Order of two Bloch levels at k = (1/2, 1/2, 0) in a base-centred orthorhombic lattice with space group Cmc2₁

A particle in the infinite continuum has H = −∇² + V, with

V = 0.8 C₁ − 0.5 C₂ − 0.3 C₃
C₁ = cos x cos y
C₂ = cos x sin y cos z
C₃ = sin 2y sin z

The coordinates are the phases bᵢ·r of the conventional cell's reciprocal basis, so ∇² = ∂x² + 0.75∂y² + 1.25∂z², with energies in units of ħ²b₁²/2m. Reciprocal vectors G = (h, j, l) have integer entries with h + j even, and |G|² = h² + 0.75j² + 1.25l².

At Bloch vector k = (1/2, 1/2, 0), sector A is even under (x, y, z) → (−x, −y, z + π). Sector B is odd under (−x, −y, z + π). Bound their lowest levels, E_A and E_B, and Δ = E_B − E_A.

Bounds are rounded outwards (lower ones down, upper ones up). Percentages, and bounds on Δ for this V, come from the printed numbers.

Term by term V ≥ −(0.8×1 + 0.5×1 + 0.3×1) = −1.6, and subdividing the cell proves V ≥ v = −1.06.

Sector A has symmetrized waves of kinetic energy 0.4375, 1.6875, 1.6875, …, of which 16 are needed.

function | kinetic energy t | mean square
f₁ = cos(x/2 + y/2) | 0.4375 | 1/2
f₂ = sin(x/2 + y/2) sin z | 1.6875 | 1/4
f₃ = sin(x/2 + y/2) cos z | 1.6875 | 1/4
f₄ = cos(x/2 − 3y/2) | 1.9375 | 1/2
f₅ = cos(3x/2 − y/2) | 2.4375 | 1/2
f₆ = sin(x/2 − 3y/2) sin z | 3.1875 | 1/4
f₇ = sin(x/2 − 3y/2) cos z | 3.1875 | 1/4
f₈ = sin(3x/2 − y/2) cos z | 3.6875 | 1/4
f₉ = cos(3x/2 + 3y/2) | 3.9375 | 1/2
f₁₀ = cos(x/2 + 5y/2) | 4.9375 | 1/2
f₁₁ = sin(3x/2 + 3y/2) cos z | 5.1875 | 1/4
f₁₂ = sin(x/2 + 5y/2) sin z | 6.1875 | 1/4
f₁₃ = sin(x/2 + 5y/2) cos z | 6.1875 | 1/4
f₁₄ = cos(3x/2 − 5y/2) | 6.9375 | 1/2
f₁₅ = sin(3x/2 − 5y/2) cos z | 8.1875 | 1/4
f₁₆ = sin(x/2 − 7y/2) sin z | 10.6875 | 1/4

C₁f₁ = (1/4) f₁ + (1/4) f₄ + (1/4) f₅ + (1/4) f₉
C₂f₁ = (1/4) f₃ − (1/4) f₇ − (1/4) f₈ + (1/4) f₁₁
C₃f₁ = −(1/2) f₆ + (1/2) f₁₂
Vf₁ = 0.2 f₁ − 0.125 f₃ + 0.2 f₄ + 0.2 f₅ + 0.15 f₆ + 0.125 f₇ + 0.125 f₈ + 0.2 f₉ − 0.125 f₁₁ − 0.15 f₁₂
C₁f₄ = (1/4) f₁ + (1/4) f₅ + (1/4) f₁₀ + (1/4) f₁₄
C₂f₄ = −(1/4) f₃ + (1/4) f₈ + (1/4) f₁₃ − (1/4) f₁₅
C₃f₄ = (1/2) f₂ − (1/2) f₁₆
Vf₄ = 0.2 f₁ − 0.15 f₂ + 0.125 f₃ + 0.2 f₅ − 0.125 f₈ + 0.2 f₁₀ − 0.125 f₁₃ + 0.2 f₁₄ + 0.125 f₁₅ + 0.15 f₁₆

So f₁ has energy θ = 0.4375 + 0.2 = 0.6375, and squared couplings (after normalization) w₃ = 0.125²/2 = 0.0078125, w₄ = 0.2² = 0.04, w₅ = 0.2² = 0.04, w₆ = 0.15²/2 = 0.01125, w₇ = 0.125²/2 = 0.0078125, w₈ = 0.125²/2 = 0.0078125, w₉ = 0.2² = 0.04, w₁₁ = 0.125²/2 = 0.0078125 and w₁₂ = 0.15²/2 = 0.01125. Orthogonal to f₁ and f₄, H ≥ t + v ≥ 1.6875 − 1.06 = 0.6275. So E = 0.472 is a lower bound if the Schur complement of H − E on f₁ and f₄ is nonnegative. Each other function lowers that by at most the product of its couplings over t + v − E, which leaves 1/2 × [[a, b], [b, c]], with
a = 0.1655 − 0.0078125/0.1555 − 0.04/0.9055 − 0.0190625/1.6555 − 0.0078125/2.1555 − 0.04/2.4055 − 0.0078125/3.6555 − 0.01125/4.6555 ≥ 0.0347
c = 1.4655 − 0.0190625/0.1555 − 0.04/0.9055 − 0.0078125/2.1555 − 0.04/3.4055 − 0.0078125/4.6555 − 0.04/5.4055 − 0.0078125/6.6555 − 0.01125/9.1555 ≥ 1.2718
|b| = |0.2 + 0.0078125/0.1555 − 0.04/0.9055 + 0.0078125/2.1555| ≤ 0.2097
As a > 0 and ac ≥ b², E_A ≥ 0.472. From above, f₁ + u f₄ has energy (0.6375 + 0.4 u + 1.9375 u²)/(1 + u²), and u = −0.15 gives E_A ≤ 0.608.

Sector B starts at t = 0.4375, 1.6875, 1.6875, …, of which 16 are needed.

function | t | mean square
g₁ = sin(x/2 + y/2) | 0.4375 | 1/2
g₂ = cos(x/2 + y/2) cos z | 1.6875 | 1/4
g₃ = cos(x/2 + y/2) sin z | 1.6875 | 1/4
g₄ = sin(x/2 − 3y/2) | 1.9375 | 1/2
g₅ = sin(3x/2 − y/2) | 2.4375 | 1/2
g₆ = cos(x/2 − 3y/2) cos z | 3.1875 | 1/4
g₇ = cos(x/2 − 3y/2) sin z | 3.1875 | 1/4
g₈ = cos(3x/2 − y/2) cos z | 3.6875 | 1/4
g₉ = sin(3x/2 + 3y/2) | 3.9375 | 1/2
g₁₀ = sin(x/2 + 5y/2) | 4.9375 | 1/2
g₁₁ = cos(3x/2 + 3y/2) cos z | 5.1875 | 1/4
g₁₂ = cos(x/2 + 5y/2) cos z | 6.1875 | 1/4
g₁₃ = cos(x/2 + 5y/2) sin z | 6.1875 | 1/4
g₁₄ = sin(3x/2 − 5y/2) | 6.9375 | 1/2
g₁₅ = cos(3x/2 − 5y/2) cos z | 8.1875 | 1/4
g₁₆ = cos(x/2 − 7y/2) sin z | 10.6875 | 1/4

C₁g₁ = −(1/4) g₁ − (1/4) g₄ + (1/4) g₅ + (1/4) g₉
C₂g₁ = (1/4) g₂ − (1/4) g₆ + (1/4) g₈ − (1/4) g₁₁
C₃g₁ = (1/2) g₇ − (1/2) g₁₃
Vg₁ = −0.2 g₁ − 0.125 g₂ − 0.2 g₄ + 0.2 g₅ + 0.125 g₆ − 0.15 g₇ − 0.125 g₈ + 0.2 g₉ + 0.125 g₁₁ + 0.15 g₁₃
C₁g₄ = −(1/4) g₁ + (1/4) g₅ − (1/4) g₁₀ + (1/4) g₁₄
C₂g₄ = −(1/4) g₂ − (1/4) g₈ + (1/4) g₁₂ + (1/4) g₁₅
C₃g₄ = −(1/2) g₃ + (1/2) g₁₆
Vg₄ = −0.2 g₁ + 0.125 g₂ + 0.15 g₃ + 0.2 g₅ + 0.125 g₈ − 0.2 g₁₀ − 0.125 g₁₂ + 0.2 g₁₄ − 0.125 g₁₅ − 0.15 g₁₆

Here θ = 0.4375 − 0.2 = 0.2375, and w₂ = 0.125²/2 = 0.0078125, w₄ = 0.2² = 0.04, w₅ = 0.2² = 0.04, w₆ = 0.125²/2 = 0.0078125, w₇ = 0.15²/2 = 0.01125, w₈ = 0.125²/2 = 0.0078125, w₉ = 0.2² = 0.04, w₁₁ = 0.125²/2 = 0.0078125 and w₁₃ = 0.15²/2 = 0.01125. Keeping g₁ and g₄, with E = 0.131 below 1.6875 − 1.06:
a = 0.1065 − 0.0078125/0.4965 − 0.04/1.2465 − 0.0190625/1.9965 − 0.0078125/2.4965 − 0.04/2.7465 − 0.0078125/3.9965 − 0.01125/4.9965 ≥ 0.0272
c = 1.8065 − 0.0190625/0.4965 − 0.04/1.2465 − 0.0078125/2.4965 − 0.04/3.7465 − 0.0078125/4.9965 − 0.04/5.7465 − 0.0078125/6.9965 − 0.01125/9.4965 ≥ 1.7113
|b| = |−0.2 + 0.0078125/0.4965 − 0.04/1.2465 + 0.0078125/2.4965| ≤ 0.2133
As a > 0 and ac ≥ b², E_B ≥ 0.131. From above, g₁ + u g₄ has energy (0.2375 − 0.4 u + 1.9375 u²)/(1 + u²), and u = 0.12 gives E_B ≤ 0.215.

So far −0.477 ≤ Δ ≤ −0.257, which already puts B lower. Now let P project on a sector's n functions of least kinetic energy, listed above or not. Ritz's upper bound ignores the rest. Schur's lower bound keeps the couplings to them, but lowers V to −1.06 among them. Aronszajn's lowers W = V + 1.06 ≥ 0 to WP(PWP)⁻¹PW, and also bounds the second level, which Temple's inequality needs.

sector | n | Ritz (upper) | Schur | Aronszajn | Temple | (upper − best lower)/splitting | time
A | 1 | 0.64 | 0.43 | 0.45 | no bound | 48% | 4 ms
A | 3 | 0.63 | 0.44 | 0.47 | 0.14 | 41% | 4 ms
A | 7 | 0.577 | 0.547 | 0.549 | 0.485 | 7.1% | 5 ms
A | 17 | 0.55667 | 0.55599 | 0.55601 | 0.55181 | 0.17% | 6 ms
A | 38 | 0.556127 | 0.556102 | 0.556102 | 0.555805 | 0.0064% | 9 ms
A | 87 | 0.55610483 | 0.55610465 | 0.55610465 | 0.55610098 | 4.6×10⁻⁵% | 25 ms
B | 1 | 0.24 | 0.10 | 0.12 | −0.21 | 31% | 6 ms
B | 3 | 0.24 | 0.11 | 0.13 | −0.01 | 28% | 4 ms
B | 7 | 0.181 | 0.159 | 0.159 | 0.136 | 5.6% | 4 ms
B | 17 | 0.16465 | 0.16409 | 0.16411 | 0.16242 | 0.14% | 6 ms
B | 38 | 0.164192 | 0.164170 | 0.164171 | 0.164041 | 0.0054% | 9 ms
B | 87 | 0.16417266 | 0.16417248 | 0.16417248 | 0.16417054 | 4.6×10⁻⁵% | 21 ms

Hence −0.39193235 ≤ Δ ≤ −0.39193199, and B is lower. Among all the levels at this k (uncertified), E_A is band 2 and E_B is band 1.

First-order perturbation theory gives Δ = −0.4. Second order gives 0.6375 − 0.0078125/1.25 − 0.04/1.5 − 0.04/2 − 0.0190625/2.75 − 0.0078125/3.25 − 0.04/3.5 − 0.0078125/4.75 − 0.01125/5.75 ≈ 0.5602 for A, which is provably too high, by about 1.0% of |Δ|. For B it gives 0.2375 − 0.0078125/1.25 − 0.04/1.5 − 0.04/2 − 0.0190625/2.75 − 0.0078125/3.25 − 0.04/3.5 − 0.0078125/4.75 − 0.01125/5.75 ≈ 0.1602, which is provably too low, by about 1.0% of |Δ|.

By Hellmann–Feynman, ⟨C⟩ is a level's slope in that term's amplitude. The means in the converged states are uncertified, and the last column is proved.

term | mean in f₁ | in state A | in g₁ | in state B | Δ without the term
C₁ | 1/4 | 0.10 | −1/4 | −0.39 | [−0.000001, 0.000001]
C₂ | 0 | 0.07 | 0 | 0.04 | [−0.398, −0.397]
C₃ | 0 | 0.04 | 0 | 0.04 | [−0.393, −0.392]